Critical couplings of the tail 1/r⁵ + 4/r⁶ outside a hard core, from Birman–Schwinger traces

In the continuum in three dimensions, H = −∇² − g v(r) (ħ = 1, mass ½), with v(r) = 1/r⁵ + 4/r⁶ outside a hard core at r = 1, where the wavefunction vanishes. Bound states with ℓ = 3 appear at couplings g₁ < g₂ < …. Bound the first two from the sums Tₙ = Σⱼ gⱼ⁻ⁿ, then repeat for ℓ = 4 and for ℓ = 5.

Bounds are rounded outwards (lower ones down, upper ones up). Percentages come from the printed numbers.

At zero energy the decaying radial function is f/r⁴, with f″ − 6f′/r = −g v f and f(∞) = 1. It fits the core when the Jost function D(g) = f(1) vanishes. In f = Σ(−g)ⁿfₙ, with f₀ = 1, the step from v fₙ to fₙ₊₁ turns r^(−p) into r^(2−p)/((p − 2)(p + 5)). With D = Σ(−g)ⁿdₙ:

v f₀ = 1/r⁵ + 4/r⁶
f₁ = 1/(30r³) + 1/(11r⁴)
d₁ = 1/30 + 1/11 = 41/330 ≈ 0.1242424
v f₁ = 1/(30r⁸) + 37/(165r⁹) + 4/(11r¹⁰)
f₂ = 1/(2340r⁶) + 37/(16170r⁷) + 1/(330r⁸)
d₂ = 1/2340 + 37/16170 + 1/330 = 7247/1261260 ≈ 0.005745841
d₃ ≈ 0.0001411767, d₄ ≈ 2.163126×10⁻⁶, d₅ ≈ 2.269553×10⁻⁸, d₆ ≈ 1.734734×10⁻¹⁰

Decimals are shown rounded, and later steps use unrounded values. D is the determinant Π(1 − g/gⱼ) of a positive kernel, so T₁ = d₁, T₂ = d₁T₁ − 2d₂, and so on by Newton's identities:

T₂ = 1681/108900 − 7247/630630 = 30403/7707700 ≈ 0.0039444971
T₃ = 1246523/2543541000 − 297127/416215800 + 455507431/1075501627200 ≈ 0.00019972682
T₄ ≈ 0.000024814544 − 0.000022664455 + 0.000017540140 − 8.6525051×10⁻⁶ ≈ 0.000011037724
T₅ ≈ 6.2535178×10⁻⁷, T₆ ≈ 3.5717451×10⁻⁸

Positivity means Tₙ^(−1/n) < g₁ < Tₙ₋₁/Tₙ. By Bonferroni's inequalities, the first zero of D cut off at order n is a lower bound for odd n and an upper one for even n. A validated node count gives 17.43259 < g₁ < 17.43260, and brackets give each printed bound's relative error, from the middle of that interval.

n | Tₙ^(−1/n) | Tₙ₋₁/Tₙ | zero at order n
1 | 8.0 (54%) | none | 8.0 (54%)
2 | 15.9 (8.8%) | 31.5 (81%) | none
3 | 17.10 (1.9%) | 19.8 (14%) | 13.9 (20%)
4 | 17.349 (0.48%) | 18.10 (3.8%) | none
5 | 17.409 (0.14%) | 17.66 (1.3%) | 17.18 (1.4%)
6 | 17.4255 (0.041%) | 17.509 (0.44%) | 17.462 (0.17%)

Four traces also define a 2×2 Ritz problem, (T₁ − gT₂)(T₃ − gT₄) = (T₂ − gT₃)², or g² − 159.9827g + 2537.509 = 0. Its roots G₁ ≈ 17.85355 and G₂ ≈ 142.13 give g₁ ≤ 17.86, 1.6 times closer than T₃/T₄, and g₂ ≤ 142.2. Taking G₂⁻⁴ ≈ 2.45×10⁻⁹ out of T₄ raises that trace's bound from 17.34922 to g₁ ≥ 17.35018, which removes 1.2% of its error. Taking G₁⁻² ≈ 0.0031373 out of T₂ gives g₂ ≥ 35.1, which is 26% below the node count's g₂ ≈ 47.723.

For ℓ = 4, the divisor is (p − 2)(p + 7):
v f₀ = 1/r⁵ + 4/r⁶
f₁ = 1/(36r³) + 1/(13r⁴)
d₁ = 1/36 + 1/13 = 49/468 ≈ 0.1047009
v f₁ = 1/(36r⁸) + 22/(117r⁹) + 4/(13r¹⁰)
f₂ = 1/(3240r⁶) + 11/(6552r⁷) + 1/(442r⁸)
d₂ = 1/3240 + 11/6552 + 1/442 = 10651/2506140 ≈ 0.004249962
v f₂ = 1/(3240r¹¹) + 859/(294840r¹²) + 125/(13923r¹³) + 2/(221r¹⁴)
f₃ = 1/(524880r⁹) + 859/(56019600r¹⁰) + 25/(612612r¹¹) + 1/(27846r¹²)
d₃ = 1/524880 + 859/56019600 + 25/612612 + 1/27846 ≈ 0.00009395978
d₄ ≈ 1.317345×10⁻⁶
T₂ = 2401/219024 − 10651/1253070 = 320891/130319280 ≈ 0.002462345
T₃ = 2246237/8712774720 − 74557/167553360 + 19931897/70710740100 ≈ 0.00009471428
T₄ ≈ 9.9166665×10⁻⁶ − 0.0000104648720 + 9.8376694×10⁻⁶ − 5.2693817×10⁻⁶ ≈ 4.020082×10⁻⁶
Then g² − 202.2416g + 4152.358 = 0, so 22.33 ≤ g₁ ≤ 23.20 and, from T₃, 40.9 ≤ g₂ ≤ 180.

For ℓ = 5, the divisor is (p − 2)(p + 9):
v f₀ = 1/r⁵ + 4/r⁶
f₁ = 1/(42r³) + 1/(15r⁴)
d₁ = 1/42 + 1/15 = 19/210 ≈ 0.09047619
v f₁ = 1/(42r⁸) + 17/(105r⁹) + 4/(15r¹⁰)
f₂ = 1/(4284r⁶) + 17/(13230r⁷) + 1/(570r⁸)
d₂ = 1/4284 + 17/13230 + 1/570 = 27971/8546580 ≈ 0.003272771
v f₂ = 1/(4284r¹¹) + 499/(224910r¹²) + 1733/(251370r¹³) + 2/(285r¹⁴)
f₃ = 1/(771120r⁹) + 499/(47231100r¹⁰) + 1733/(60831540r¹¹) + 1/(39330r¹²)
d₃ = 1/771120 + 499/47231100 + 1733/60831540 + 1/39330 ≈ 0.00006577628
d₄ ≈ 8.501356×10⁻⁷
T₂ = 361/44100 − 27971/4273290 = 70099/42732900 ≈ 0.001640399
T₃ = 70099/472311000 − 27971/94462200 + 219029659/1109972833200 ≈ 0.00004963802
T₄ ≈ 4.4910593×10⁻⁶ − 5.3686499×10⁻⁶ + 5.9511874×10⁻⁶ − 3.4005422×10⁻⁶ ≈ 1.673055×10⁻⁶
Then g² − 249.3213g + 6416.658 = 0, so 27.80 ≤ g₁ ≤ 29.2 and, from T₃, 47.6 ≤ g₂ ≤ 221.

In these two cases node counts give g₁ ≈ 22.485 and 28.056, and g₂ ≈ 56.598 and 66.021, so g₂/g₁ goes from 2.74 to 2.52 and 2.35. Bargmann's 1/T₁ now falls short of g₁ by 58% and 61%, and T₂^(−1/2) by 10% and 12%. Since 29.2 < 35.1, the first ℓ = 5 level binds before the second ℓ = 3 level.